A donor in a prolate valley and a parabolic well

The masses along x, y and z are 1, 1 and 10. In effective atomic units H = ½p_x² + ½p_y² + 0.05p_z² + 0.45z² − 1/r. Enclose E, the lowest level with L_z = m = 0 and even parity under z → −z, in the 3D continuum.

Bounds are rounded outwards (lower ones down, upper ones up). Gaps and percentages come from the printed numbers.

Without the attraction the spectrum starts at E₀ = 0.15, the zero-point energy of the well.

Lowering every inverse mass to 0.1 and dropping the harmonic term leaves a Coulomb level with n = 1, so E ≥ −1/(2·0.1·1²) ≥ −5.000. The kinetic energy contains 0.05(p_x² + p_y² + p_z²) and 0.45(p_x² + p_y²). Each can take part of the charge, as a Coulomb problem in 3 and 2 dimensions with n ≥ 1 and 1/2. Shares in the ratio 0.1 : 0.225 give E ≥ −1/0.65 ≥ −1.539. From above, the trial function e^(−λr) with nℓ = 1s has ⟨H⟩ = 0.35λ² − λ + 0.45/λ², and λ = 1.7 gives E ≤ −0.532.

To prove E ≥ ε, show that H − ε has no negative eigenvalue. For a share t of the kinetic energy, write H − ε = [t(p² + λ²)/2 − 1/r] + W. The bracket is diagonal in the Sturmians, which are Coulomb functions with the common exponent λ and ⟨1/r⟩ = 1. Its entries are tλn − 1, with n = radial nodes + ℓ + 1, so only the first few are negative. W is a sum of squares ‖Xψ‖². Projecting each Xψ on a few Sturmians can only lower it, and leaves a finite matrix (Bazley–Fox).

Take t = 0.1, λ = 5.6 and ε = −1.569, so that W = 0.45(p_x² + p_y²) + 0.45z² + 0.001. Drop the last term, which is positive. Let c₁ to c₈ be ψ's coefficients on (nℓ) = 1s, 2s, 3s, 3d, 4s, 4d, 5s, 5d. The bracket is nonnegative on all others, and on these it gives
  −0.44c₁² + 0.12c₂² + 0.68c₃² + 0.68c₄² + 1.24c₅² + 1.24c₆² + 1.8c₇² + 1.8c₈².
Projected on n ≤ 3, the term in p_x² + p_y² adds
  1.512(c₁ + (√2/3)c₂ − (√3/3)c₃ + (√6/3)c₄ − (1/3)c₅ + (1/3)c₆)²
  + 1.680(c₂ − (√2/2)c₅ + (√2/2)c₆)².
The term in z² adds
  0.002562(c₁ − (3√2/2)c₂ + √3 c₃ + √6 c₄ − (1/2)c₅ − c₆)²
  + 0.006406(c₂ − √6 c₃ − (4√3/5)c₄ + (3√2/2)c₅ + (9√2/5)c₆ − (√10/5)c₇ − (2√7/5)c₈)².
The sum has the diagonal 1.07, 2.15, 1.23, 1.72, 2.28, 2.29, 1.80, 1.81. Eliminating c₈ down to c₁ gives the pivots 1.81, 1.80, 2.29, 1.86, 1.61, 0.945, 0.865, 0.0045. With no negative pivots, E ≥ −1.569.

Now every square is projected on n ≤ N + 1 and ℓ ≤ max ℓ + 1. The upper bound is Rayleigh–Ritz's on n ≤ N, with its own λ, and both are checked in interval arithmetic.
N | max ℓ | functions | λ | t | lower | upper | gap/binding | seconds, given λ
1 | 0 | 1 | 6 | 0.091 | −1.64 | −0.53 | 1.1 | 0.05
2 | 1 | 2 | 5.5 | 0.099 | −1.57 | −0.54 | 0.99 | 0.06
3 | 2 | 4 | 4.5 | 0.099 | −1.05 | −0.797 | 0.24 | 0.05
5 | 4 | 9 | 4.5 | 0.092 | −0.932 | −0.859 | 0.070 | 0.05
7 | 6 | 16 | 5 | 0.075 | −0.904 | −0.8817 | 0.021 | 0.08
10 | 9 | 30 | 5 | 0.074 | −0.8950 | −0.8871 | 0.0076 | 0.06
14 | 13 | 56 | 6 | 0.053 | −0.8911 | −0.88949 | 0.0015 | 0.07
20 | 17 | 108 | 8 | 0.031 | −0.89014 | −0.889808 | 3.2e-4 | 0.09
28 | 21 | 198 | 10 | 0.02 | −0.889931 | −0.889849 | 7.9e-5 | 0.1
40 | 27 | 378 | 12 | 0.014 | −0.889875 | −0.8898545 | 2.0e-5 | 0.3
55 | 35 | 684 | 15 | 0.0091 | −0.8898609 | −0.8898552 | 5.5e-6 | 1
The binding energy obeys 1.0398552 ≤ E₀ − E ≤ 1.0398609, and relative gaps use its lower end. The earlier lower bounds fall short of the best upper one by 395% (heaviest mass), 62% (split charge) and 65% (the worked projection).

At N = 28 and ε = −0.889931, W = 0.49(p_x² + p_y²) + 0.04|p_z − 3iz|² + 0.09z² + 0.009931. Without the term in p_x² + p_y², the bound is −14; without |p_z − 3iz|², the bound is −1.10; without z², the bound is −0.8960.

Keeping only the lowest angular momenta, at N = 28 and the same λ, with t searched afresh:
max ℓ | its weight in ψ at N = 55 (uncertified) | lower | upper
0 | 0.7996 | −1.61 | −0.54
2 | 0.1628 | −0.988 | −0.804
4 | 0.0300 | −0.909 | −0.867
6 | 0.0060 | −0.8937 | −0.8841
8 | 0.0013 | −0.89079 | −0.8883

The best Ritz function's moments (uncertified), with the first trial's in brackets, are ⟨1/r⟩ ≈ 1.90 (1.70), ⟨x² + y²⟩ ≈ 0.891 (0.692), ⟨z²⟩ ≈ 0.0658 (0.346), ⟨p_x² + p_y²⟩ ≈ 1.52 (1.93) and ⟨p_z²⟩ ≈ 4.36 (0.963).

Other levels, bounded the same way:
sector | level | lower | upper | level − E ≥ | ≤
m = 1, even in z | 1 | −0.0589 | −0.0584 | 0.8309 | 0.8315

Varying the coefficient of z²:
coefficient of z² | E₀ | binding at least | at most
0.072 | 0.06 | 0.9766 | 0.9767
0.288 | 0.12 | 1.0208 | 1.0209
0.45 | 0.15 | 1.0398 | 1.0399
1.152 | 0.24 | 1.0879 | 1.0880